A moment bootstrap for the Hubbard model on a two-dimensional net with pentagons and three sites per cell at n = 2/9

Spin-½ electrons move on an infinite two-dimensional lattice with sites A, B and C in each cell. Each cell's bonds, with the far end's cell offset in brackets, are of two types:
  α: A–B, B–C, B–A(1,0), C–B(1,1)
  β: B–B(0,1)
Coordination numbers are 2 for A and C, and 6 for B.

  H = −Σ_bonds t T_ij + Σ_sites U d_i,

with T_ij = Σ_σ (c†_iσ c_jσ + h.c.), n_i = n_i↑ + n_i↓ and d_i = n_i↑ n_i↓. Here t = 1 and U = 6. There are n = 2/9 electrons per site, or 2/3 per cell, and e is the ground-state energy per site. Which families of operators raise the lower bound on e most?

Bounds on e are rounded outwards (lower ones down, upper ones up). Gaps and percentages come from the rounded bounds.

For any operators O_a, the matrix ⟨O_a† O_b⟩ is positive semidefinite. The expectation values (moments) of a ground state averaged over the symmetries of H obey this. So the least energy of all symmetric moments that do, and that have the given density, is a lower bound, which a sum of squares certifies. Sites are named by position, so B10 is site B of cell (1,0). The equations of motion
  [c↑(A10), H] = −[c↑(B00) + c↑(B10)] + 6 n↓(A10) c↑(A10),
  [c↑(B11), H] = −[c↑(C00) + c↑(B10) + c↑(A11) + c↑(C11) + c↑(B12) + c↑(A21)] + 6 n↓(B11) c↑(B11)
suggest which O to try.

Positive density matrices on single bonds, kept throughout, give e ≥ −0.8889. At that optimum the amplitudes g = ⟨c†_i↑ c_j↑⟩ around site B have Σg² = 4 × 0.111² + 2 × 0.222² ≈ 0.148, within Pauli's limit ⟨n↑⟩(1 − ⟨n↑⟩) = 0.222 × 0.778 ≈ 0.173. Operators are taken from windows: those of radius 0 to 2, counted in bonds, around the sites B00 C00 B01 A11 hold 4, 13 and 30 sites. Taking as O every c_i and c†_i in the largest window gives −0.7250. That optimum has Σg² = 4 × 0.095² + 2 × 0.164² ≈ 0.090. The site is empty, spin up, spin down or doubly occupied with probabilities 0.567, 0.2165, 0.2165 and 0, for which Cauchy–Schwarz allows 0.2165(√0.567 + √0)² ≈ 0.123. Adding b_iσ = (2n_i,−σ − 1)c_iσ gives −0.6941. With windows of radius 0, 1 and 2 this bound is −0.8889, −0.7395 and −0.6941.

Upper bounds come from trial states. Uncorrelated sites, filled at random so as to minimize just the on-site terms, have energy 0. A Hartree–Fock state in a tripled cell (local spins up to 0.13, hardly any net spin, densities that differ by up to 0.07 on equivalent sites) gives e ≤ −0.5913. Separate strips holding 13/15 of the bonds, in matrix-product states of bond dimension 50, give e ≤ −0.5723. A gap is the distance from a lower bound to −0.5913, relative to the energy 0.5913 gained over the uncorrelated sites.

Each round now tries every remaining family and keeps the best. One-site operators fill the window of radius 1, and the others that of radius 0, which has 3 bonds. Here a pair i, j is a bond; a triple i, j, k is any three connected sites; l is two bonds from i; ñ_i = n_i − 1; S is the spin. Adjoints and all spin components are included. The 4-site ρ is the density matrix of the sites B00 C00 B01 A11. A ground state also has ⟨[H, O]⟩ = 0, which is tried for number-conserving O of low degree whose equation needs no new moments. Each entry is the rise of the rounded lower bound, in percent of the distance 0.1028 from −0.6941 to the upper bound, and 0 stands for anything under 0.05.
family | new moments at first | round 1 | round 2 | round 3 | round 4 | round 5 | round 6
{n_i, n_i², S_i, c†_i c_j} | 131 | 0 | 0 | 0 | 0 | 0 | 0
{c_i c_i, c_i c_j} | 37 | 0 | 0 | 0 | 0 | 0.1 | 0.1
ñ_i c_j | 152 | 1.8 | 1.3 | 1.2 | kept | kept | kept
S_i c_j | 155 | 6.9 | kept | kept | kept | kept | kept
c†_i c_j c_j | 151 | 0.1 | 0.5 | 0.4 | 1.3 | kept | kept
S_i S_j | 5 | 0 | 0 | 0 | 0 | 0 | 0
S_i b_j | 155 | 5.9 | 1.1 | 1.2 | 0.7 | 0.5 | 0.5
c†_i c_j c_k | 354 | 0.2 | 0.6 | 0.4 | 0.8 | 0.8 | kept
c_i c_l | 8 | 0 | 0 | 0 | 0 | 0 | 0
S_i c_l | 181 | 0.7 | 1.0 | 0.8 | 0.6 | 0.5 | 0.7
4-site ρ | 483 | 0.2 | 0.6 | 0.8 | 0.9 | 0.7 | 0.7
⟨[H, O]⟩ = 0 | 0 | 0.8 | 1.3 | kept | kept | kept | kept
Once ñ_i c_j is in, the gain from c†_i c_j c_j grows from 0.4% to 1.3%. Most of what S_i b_j offered in round 1 is also supplied by S_i c_j.

In the ladder each row adds to those above it. The last columns are some uncertified means at one optimum. Sums and limits use their unrounded values.
added | moments | largest matrix | seconds for this solve alone | lower bound | gap | d_i on B | T_ij on α | T_ij on β | S_i·S_j on α | S_i·S_j on β | Σg² | its Cauchy–Schwarz limit
bonds only | 22 | 4 | <0.1 | −0.8889 | 50% | 0.000 | 0.444 | 0.889 | 0.000 | 0.000 | 0.148 | 0.123
c_i | 74 | 30 | <0.1 | −0.7250 | 23% | 0.000 | 0.380 | 0.657 | −0.005 | −0.018 | 0.090 | 0.123
b_i | 200 | 60 | 0.2 | −0.6941 | 17% | 0.002 | 0.380 | 0.578 | −0.025 | −0.091 | 0.078 | 0.135
S_i c_j | 355 | 66 | 0.2 | −0.6870 | 16% | 0.005 | 0.384 | 0.560 | −0.007 | −0.029 | 0.076 | 0.141
⟨[H, O]⟩ = 0 | 355 | 66 | 0.2 | −0.6857 | 16% | 0.006 | 0.380 | 0.573 | −0.009 | −0.031 | 0.077 | 0.144
ñ_i c_j | 512 | 72 | 0.3 | −0.6845 | 16% | 0.006 | 0.380 | 0.570 | −0.008 | −0.027 | 0.077 | 0.144
c†_i c_j c_j | 673 | 78 | 0.4 | −0.6832 | 16% | 0.007 | 0.380 | 0.574 | −0.005 | −0.026 | 0.077 | 0.145
c†_i c_j c_k | 1017 | 90 | 1 | −0.6824 | 15% | 0.007 | 0.381 | 0.573 | −0.006 | −0.029 | 0.077 | 0.146
4-site ρ | 1391 | 90 | 4 | −0.6817 | 15% | 0.007 | 0.381 | 0.572 | −0.006 | −0.029 | 0.077 | 0.146
all the others at once | 1804 | 102 | 4 | −0.6806 | 15% | 0.008 | 0.381 | 0.571 | −0.007 | −0.029 | 0.077 | 0.147

From the bound −0.6817 after round 6, leaving out c_i costs 0.1198; b_i costs 0.0152; S_i c_j costs 0.0045; ⟨[H, O]⟩ = 0 costs 0.0023; ñ_i c_j costs 0.0020; c†_i c_j c_j costs 0.0012; c†_i c_j c_k costs 0.0008; 4-site ρ costs 0.0007.

The gap 0.0893 of the best bound splits among the terms of H by the difference of their uncertified means:
term | coefficient per site | mean in the bound | in the best trial state | part of the gap
d_i on A and C | 4 | 0.0006 | 0.0043 | 0.0148
d_i on B | 2 | 0.0077 | 0.0272 | 0.0390
T_ij on α bonds | −4/3 | 0.3809 | 0.3766 | 0.0057
T_ij on β bonds | −1/3 | 0.5712 | 0.4825 | 0.0296
These approximate parts add up to 0.0891.

Result: −0.6806 ≤ e ≤ −0.5913, a gap of 15%.